Quantum free energy of scalar vibrations on the triangular lattice at T = 1/4

The infinite triangular lattice has a site at each integer (r₁,r₂). Bonds join sites that differ by (1,0), (0,1) or (1,−1). Each site has one displacement u, with mass 1 and a pinning energy (1/2)u². Bonds have energy ½κ(u − u′)², with κ = 1 on every bond. With ħ and Boltzmann's constant 1, bound W, the excess of the quantum over the classical free energy per mode.

Bounds are rounded outwards (lower ones down, upper ones up), and the gaps between them come from the printed numbers.

W is the mean of g = T ln(sinh y/y), y = 2√x, over the eigenvalues x = ω² of D, the matrix of force constants. As a sum of T ln(1 + x/ν²) over Matsubara frequencies ν, g(x) has derivatives of alternating sign. The largest absolute row sum of D is 13, so x ≤ 13, and pinning gives x ≥ 1.

Summing the squares in a row of Dᵏ gives the diagonal of D²ᵏ.
D²: 7² + 6×1² = 55; D⁴: 55² + 6×12² + 6×2² + 6×1² = 3919; D⁶: 457² + 6×120² + 6×36² + 6×15² + 12×3² + 6×1² = 304489; D⁸: 3919² + 6×1144² + 6×468² + 6×160² + 12×68² + 6×16² + 6×6² + 12×4² + 6×1² = 24736159.

For k = 0, 1, …, the moments mₖ = ⟨xᵏ⟩ begin 1, 7, 55, 457, 3919, 34297, 304489, 2732695. The means of (13 − x)xᵏ begin 6, 36, 258, 2022, 16650, 141372. Those of (x − 1)xᵏ begin 6, 48, 402, 3462, 30378, 270192, and with both factors 30, 222, 1764, 14628.

A Gauss, Radau or Lobatto rule replaces the spectrum by a few weighted nodes with the same moments up to order K, fixing none, one or both ends of x's range as nodes. The others are the roots of a polynomial that is orthogonal under the weight which vanishes at those ends. The rule integrates a Hermite interpolant of g, whose remainder has one sign, so rules with a node at 1 give lower bounds and the others upper bounds.
K = 1: Lobatto gives (1/2) g(1) + (1/2) g(13) ≈ 0.074 + 0.568, so W ≥ 0.642.
   Gauss gives g(7), so W ≤ 0.734.
K = 2: Radau gives (1/7) g(1) + (6/7) g(8) ≈ 0.02126 + 0.69232, so W ≥ 0.7135.
   Radau gives (6/7) g(6) + (1/7) g(13) ≈ 0.56073 + 0.16223, so W ≤ 0.7230.
K = 3: Lobatto gives (7/64) g(1) + (375/448) g(37/5) + (3/56) g(13) ≈ 0.0163 + 0.6390 + 0.0608, so W ≥ 0.7161.
   Gauss, from the roots of x² − 12x + 29, gives 0.3110 g(6 − √7) + 0.6890 g(6 + √7) ≈ 0.1299 + 0.5884, so W ≤ 0.7183.
K = 4: Radau, from the roots of 3x² − 41x + 127, gives (5/89) g(1) + 0.353542 g((41 − √157)/6) + 0.590278 g((41 + √157)/6) ≈ 0.008360 + 0.193706 + 0.515503, so W ≥ 0.71756.
   Radau, from the roots of 7x² − 79x + 173, gives 0.259171 g((79 − √1397)/14) + 0.7256316 g((79 + √1397)/14) + (5/329) g(13) ≈ 0.098254 + 0.602479 + 0.017258, so W ≤ 0.71800.
K = 5: Lobatto, from the roots of 101x² − 1312x + 3770, gives (241/5118) g(1) + 0.308511 g(4.29075) + 0.6390 g(8.699) + (41/7566) g(13) ≈ 0.007007 + 0.156419 + 0.548087 + 0.006154, so W ≥ 0.71766.
   Gauss, from the roots of 5x³ − 87x² + 444x − 608, gives 0.148728 g(2.19285) + 0.3601849 g(6.066916) + 0.491087 g(9.14024) ≈ 0.043878 + 0.237582 + 0.436321, so W ≤ 0.71779.
K = 6: Radau, from the roots of 41x³ − 792x² + 4715x − 8313, gives (131/4349) g(1) + 0.188687 g(3.19075) + 0.362155 g(6.85086) + 0.419036 g(9.27546) ≈ 0.004482 + 0.075726 + 0.261324 + 0.376204, so W ≥ 0.717736.
   Radau, from the roots of 241x³ − 4010x² + 19331x − 24773, gives 0.128850 g(2.03662) + 0.32557863 g(5.6173569) + 0.5439 g(8.985) + 0.0016727 g(13) ≈ 0.0357217 + 0.2027453 + 0.4773972 + 0.0018995, so W ≤ 0.717764.

Gaps are relative to the last row's midpoint, W ≈ 0.718.
K | W ≥ | W ≤ | gap/W
6 | 0.717736 | 0.717764 | 0.0039%
7 | 0.7177424 | 0.7177503 | 0.0011%
8 | 0.7177470 | 0.7177491 | 0.00029%
9 | 0.71774744 | 0.71774804 | 8.4×10⁻⁵%
These rules and 20 exact moments took 0.04 s. The Wigner–Kirkwood series begins 7/6 − 11/9 + 7312/2835 − 31352/4725 ≈ −4.112, with growing terms. Over a range of T, K = 8 gives:
T | W ≥ | W ≤
1 | 0.274743 | 0.274744
1/2 | 0.480447 | 0.480448
1/4 | 0.717747 | 0.717750
1/8 | 0.920188 | 0.920208
1/16 | 1.064655 | 1.064693

The derivatives of √x and ln x alternate too, so the K = 9 rules put the zero-point energy per mode at 1.295774 ≤ ⟨ω⟩/2 ≤ 1.295800. Applied to T ln(2 sinh y), which includes the classical T ln(ω/T), they give the whole free energy per mode, 1.295624 ≤ f ≤ 1.295661.